Quantum Max Cut on a 4-regular graph with 11 vertices and 22 edges

On 11 qubits, hᵢⱼ = (1 − SWAPᵢⱼ)/2 projects on a singlet. Bound the top eigenvalue λ of Σ hᵢⱼ over the 22 edges 1–2, 1–3, 1–5, 1–10, 2–3, 2–5, 2–9, 3–4, 3–11, 4–5, 4–6, 4–7, 5–6, 6–7, 6–8, 7–8, 7–11, 8–9, 8–10, 9–10, 9–11, 10–11.

Bounds are rounded outwards (lower ones down, upper ones up). Percentages come from the printed bounds, and the share of λ that the matching achieves is rounded down.

Any state's score bounds λ from below. A maximum cut, {1,2,4,6,8,11} | {3,5,7,9,10}, misses 1–2, 4–6, 6–8, 9–10, and scores 18/2 as a product state. Singlets on the matching 1–10, 2–9, 3–11, 4–7, 6–8 leave 1/4 on the other edges, and score 5 + 17/4 = 9.25.

From above, a star of d edges has Σh ≤ (d+1)/2, so the positive parts of 2⟨h⟩ − 1 form a fractional matching. Its dual, yᵢ + yⱼ ≥ 1 with y = 1/2 on every vertex, gives λ ≤ (22 + 5.5)/2 = 13.75.

Squares of Hermitian operators are nonnegative, and expand by h² = h and {hᵢⱼ, hᵢₖ} = (hᵢⱼ + hᵢₖ − hⱼₖ)/2. Images are under the 4 symmetries generated by (1 2)(9 10) and (1 9)(2 10)(3 11)(4 7)(5 8).
  (10 − 4(h₁,₂ + h₁,₃) − 5(h₁,₅ + h₁,₁₀))² = 100 − 36(h₁,₂ + h₁,₃) − 42.5(h₁,₅ + h₁,₁₀) − 8h₂,₃ − 10(h₂,₅ + h₂,₁₀ + h₃,₅ + h₃,₁₀) − 12.5h₅,₁₀, weight 3, 4 images
  (8 − 3(h₁,₃ + h₂,₃ + h₃,₁₁) − 4h₃,₄)² = 64 − 24(h₁,₃ + h₂,₃ + h₃,₁₁) − 30h₃,₄ − 4.5(h₁,₂ + h₁,₁₁ + h₂,₁₁) − 6(h₁,₄ + h₂,₄ + h₄,₁₁), weight 5, 2 images
  (7 − 3(h₃,₄ + h₄,₆) − 2h₄,₅ − 4h₄,₇)² = 49 − 19.5(h₃,₄ + h₄,₆) − 14h₄,₅ − 24h₄,₇ − 3(h₃,₅ + h₅,₆) − 4.5h₃,₆ − 6(h₃,₇ + h₆,₇) − 4h₅,₇, weight 5, 2 images
  (7 − 3(h₁,₅ + h₂,₅) − 2h₄,₅ − 4h₅,₆)² = 49 − 19.5(h₁,₅ + h₂,₅) − 14h₄,₅ − 24h₅,₆ − 4.5h₁,₂ − 3(h₁,₄ + h₂,₄) − 6(h₁,₆ + h₂,₆) − 4h₄,₆, weight 5, 2 images
  (3 − 2(h₄,₅ + h₄,₆ + h₅,₆))² = 9 − 6(h₄,₅ + h₄,₆ + h₅,₆), weight 19, 2 images
The weighted sum is ≥ 0, with constant 4×3×100 + 2×5×64 + 2×5×49 + 2×5×49 + 2×19×9 = 3162. Dropping non-edges, each coefficient of −h should reach 255:
  1–2, 9–10: 2×3×36 + 2×5×4.5 = 261
  1–3, 2–3, 9–11, 10–11: 3×36 + 3×8 + 5×24 = 252, short by 3 each
  1–5, 2–5, 8–9, 8–10: 3×42.5 + 3×10 + 5×19.5 = 255
  1–10, 2–9: 2×3×42.5 = 255
  3–4, 7–11: 5×30 + 5×19.5 = 247.5, short by 7.5 each
  3–11: 2×5×24 = 240, short by 15
  4–5, 7–8: 2×5×14 + 19×6 = 254, short by 1 each
  4–6, 6–7: 5×19.5 + 5×6 + 5×4 + 19×6 = 261.5
  4–7: 2×5×24 = 240, short by 15
  5–6, 6–8: 5×3 + 5×24 + 19×6 = 249, short by 6 each
Since h ≤ 1, λ ≤ (3162 + 71)/255 < 12.6785.

Diagonalization certifies 11.3820 ≤ λ ≤ 11.3821. Measured from the lower end, the stars are 21% off and these squares 11%. At level k of a hierarchy, a semidefinite program finds the best sum of squares of degree-k polynomials in Paulis or swaps:
  Pauli level 1 (22 moments): λ ≤ 16.3715, 44% off
  swap level 1 (322 moments, 0.1 s): λ ≤ 11.8205, 3.9% off
  Pauli level 2 (322 moments, 0.3 s): λ ≤ 11.6283, 2.2% off
  swap level 1 plus products of two edges (1838 moments, 7 s): λ ≤ 11.3831, 0.0097% off

Uncertified ⟨h⟩ at swap level 1 (in brackets, the top eigenstate), for one edge of each symmetry class: 0.28 (0.10) on 1–2, 0.53 (0.58) on 1–3, 0.56 (0.61) on 1–5, 0.73 (0.70) on 1–10, 0.65 (0.63) on 3–4, 0.63 (0.59) on 3–11, 0.52 (0.63) on 4–5, 0.34 (0.29) on 4–6, 0.66 (0.64) on 4–7, 0.56 (0.35) on 5–6. The relaxation puts 17.796 on the 55 pairs within {1…11}, where a total spin ≥ 1/2 allows (11 − 1)(11 + 3)/8 = 17.5. That constraint alone gives 11.6839, closing 31% of the gap.

Total spin 11/2 scores 0. For each lower total spin S, the top eigenvalue, and its bound from swap level 1 with ⟨hS²⟩ = S(S+1)⟨h⟩ imposed:
  S = 9/2, irrep [10,1], dimension 11 − 1 = 10: x/2 ≈ 3.483, where x⁴ − 18x³ + 115x² − 305x + 274 = 0; bound 3.543
  S = 7/2, irrep [9,2], dimension 55 − 11 = 44: 6.439; bound 6.684
  S = 5/2, irrep [8,3], dimension 165 − 55 = 110: 8.801; bound 9.065
  S = 3/2, irrep [7,4], dimension 330 − 165 = 165: 10.469; bound 10.723
  S = 1/2, irrep [6,5], dimension 462 − 330 = 132: 11.382; bound 11.684
Only S = 1/2 has a bound reaching λ.

By the printed squares alone, the matching achieves 9.25/12.6785 ≥ 72.9% of λ.